A moment bootstrap for the spinless t–V model on a two-dimensional net with 10-rings and four sites per cell at n = 1/2

Spinless fermions move on an infinite two-dimensional lattice with sites A, B, C and D in each cell. Each cell's bonds, with the far end's cell offset in brackets, are of three types:
  α: A–C, C–D
  β: B–D, B–A(1,1)
  γ: B–B(1,0)
Coordination numbers are 2 for A, C and D, and 4 for B.

  H = Σ_bonds [−t T_ij + V q_i q_j],

with T_ij = c†_i c_j + h.c. and q_i = n_i − ½. Here t = 1 and V = −0.5. There are n = 1/2 fermions per site, or 2 per cell, and e is the ground-state energy per site. Which families of operators raise the lower bound on e most?

Bounds on e are rounded outwards (lower ones down, upper ones up), and a tiny safety margin can shift even round values. Gaps and percentages come from the rounded bounds.

For any operators O_a, the matrix ⟨O_a† O_b⟩ is positive semidefinite. The expectation values (moments) of a ground state averaged over the symmetries of H, particle–hole included, obey this. So the least energy of all symmetric moments that do, and that have the given density, is a lower bound, which a sum of squares certifies. Sites are named by position, so B10 is site B of cell (1,0). The equations of motion
  [c(A11), H] = −[c(B00) + c(C11)] − 0.5 [q(B00) + q(C11)] c(A11),
  [c(B10), H] = −[c(B00) + c(D10) + c(B20) + c(A21)] − 0.5 [q(B00) + q(D10) + q(B20) + q(A21)] c(B10),
  [c(C00), H] = −[c(A00) + c(D00)] − 0.5 [q(A00) + q(D00)] c(C00)
suggest which O to try.

Positive density matrices on single bonds, kept throughout, give e ≥ −1.09376. At that optimum the amplitudes g = ⟨c†_i c_j⟩ around site B have Σg² = 4 × 0.500² ≈ 1.000, above Pauli's limit ⟨n⟩(1 − ⟨n⟩) = 0.500 × 0.500 ≈ 0.250. Operators are taken from windows: those of radius 0 to 5, counted in bonds, around the site C00 hold 1, 3, 5, 11, 25 and 45 sites. Taking as O every c_i and c†_i in the largest window gives −0.67706. With windows of radius 0, 1, 2, 3 and 5 this bound is −1.09376, −0.98392, −0.85601, −0.68832 and −0.67706.

Upper bounds come from trial states. Uncorrelated sites, filled at random, have energy 0. A Hartree–Fock state with about equal densities on equivalent sites gives e ≤ −0.64124. Separate strips holding 14/15 of the bonds, in matrix-product states of bond dimension 50, give e ≤ −0.62703. A gap is the distance from a lower bound to −0.64124, relative to the energy 0.64124 gained over the uncorrelated sites.

Each round now tries every remaining family and keeps the best. One-site operators fill the window of radius 5, and the others that of radius 4, which has 24 bonds. Here a pair i, j is a bond; a triple i, j, k is any three connected sites; l is two bonds from i. Adjoints are included. The 6-site ρ is the density matrix of the sites B00 C00 D00 B10 C10 D10. A ground state also has ⟨[H, O]⟩ = 0, which is tried for number-conserving O of low degree whose equation needs no new moments. Trials above a size limit were skipped. Each entry is the rise of the rounded lower bound, in percent of the distance 0.03582 from −0.67706 to the upper bound, and 0 stands for anything under 0.05.
family | new moments at first | round 1 | round 2 | round 3
{n_i, c†_i c_j} | 198 | 15.9 | 2.3 | 0.1
c_i c_j | 52 | 0 | 0 | 0
q_i c_j | 205 | 66.4 | kept | kept
q_i q_j | 52 | 0 | 0 | 0
c†_i c_j c_k | 711 | 26.6 | 8.0 | not tried
q_i q_j c_k | 811 | 12.0 | 7.6 | not tried
c†_i c_l | 266 | 0 | 0 | 0
q_i c_l | 366 | 0 | 9.5 | kept
6-site ρ | 137 | 12.6 | 1.7 | 0
⟨[H, O]⟩ = 0 | 0 | no equations | 0.4 | 0.4
Once q_i c_j is in, the gain from q_i c_l grows from 0% to 9.5%. Most of what c†_i c_j c_k offered in round 1 is also supplied by q_i c_j. Most of what {n_i, c†_i c_j} offered in round 1 is also supplied by q_i c_j.

In the ladder each row adds to those above it. The last columns are some uncertified means at one optimum. Sums and limits use their unrounded values.
added | moments | largest matrix | seconds for this solve alone | lower bound | gap | T_ij on α | q_i q_j on α | T_ij on β | q_i q_j on β | T_ij on γ | Σg² | Pauli's limit
bonds only | 6 | 2 | <0.1 | −1.09376 | 71% | 1.000 | −0.250 | 1.000 | −0.250 | 1.000 | 1.000 | 0.250
c_i | 48 | 45 | <0.1 | −0.67706 | 5.6% | 0.661 | −0.081 | 0.549 | −0.025 | 0.357 | 0.215 | 0.250
q_i c_j | 253 | 93 | 0.2 | −0.65327 | 1.9% | 0.657 | −0.090 | 0.535 | −0.043 | 0.364 | 0.209 | 0.250
q_i c_l | 850 | 179 | 1 | −0.64988 | 1.3% | 0.656 | −0.092 | 0.539 | −0.055 | 0.365 | 0.212 | 0.250
⟨[H, O]⟩ = 0 | 850 | 179 | 1 | −0.64973 | 1.3% | 0.657 | −0.093 | 0.539 | −0.055 | 0.365 | 0.212 | 0.250

From the bound −0.64973 after round 3, leaving out c_i costs 0.11988; q_i c_j costs 0.02733; q_i c_l costs 0.00341; ⟨[H, O]⟩ = 0 costs 0.00015.

The gap 0.00849 of the best bound splits among the terms of H by the difference of their uncertified means:
term | coefficient per site | mean in the bound | in the best trial state | part of the gap
T_ij on α bonds | −0.5 | 0.6575 | 0.6583 | −0.0004
q_i q_j on α bonds | −0.25 | −0.0932 | −0.1083 | 0.0038
T_ij on β bonds | −0.5 | 0.5389 | 0.5369 | 0.0010
q_i q_j on β bonds | −0.25 | −0.0554 | −0.0721 | 0.0042
T_ij on γ bonds | −0.25 | 0.3649 | 0.3725 | −0.0019
q_i q_j on γ bonds | −0.125 | −0.0201 | −0.0347 | 0.0018

Result: −0.64973 ≤ e ≤ −0.64124, a gap of 1.3%.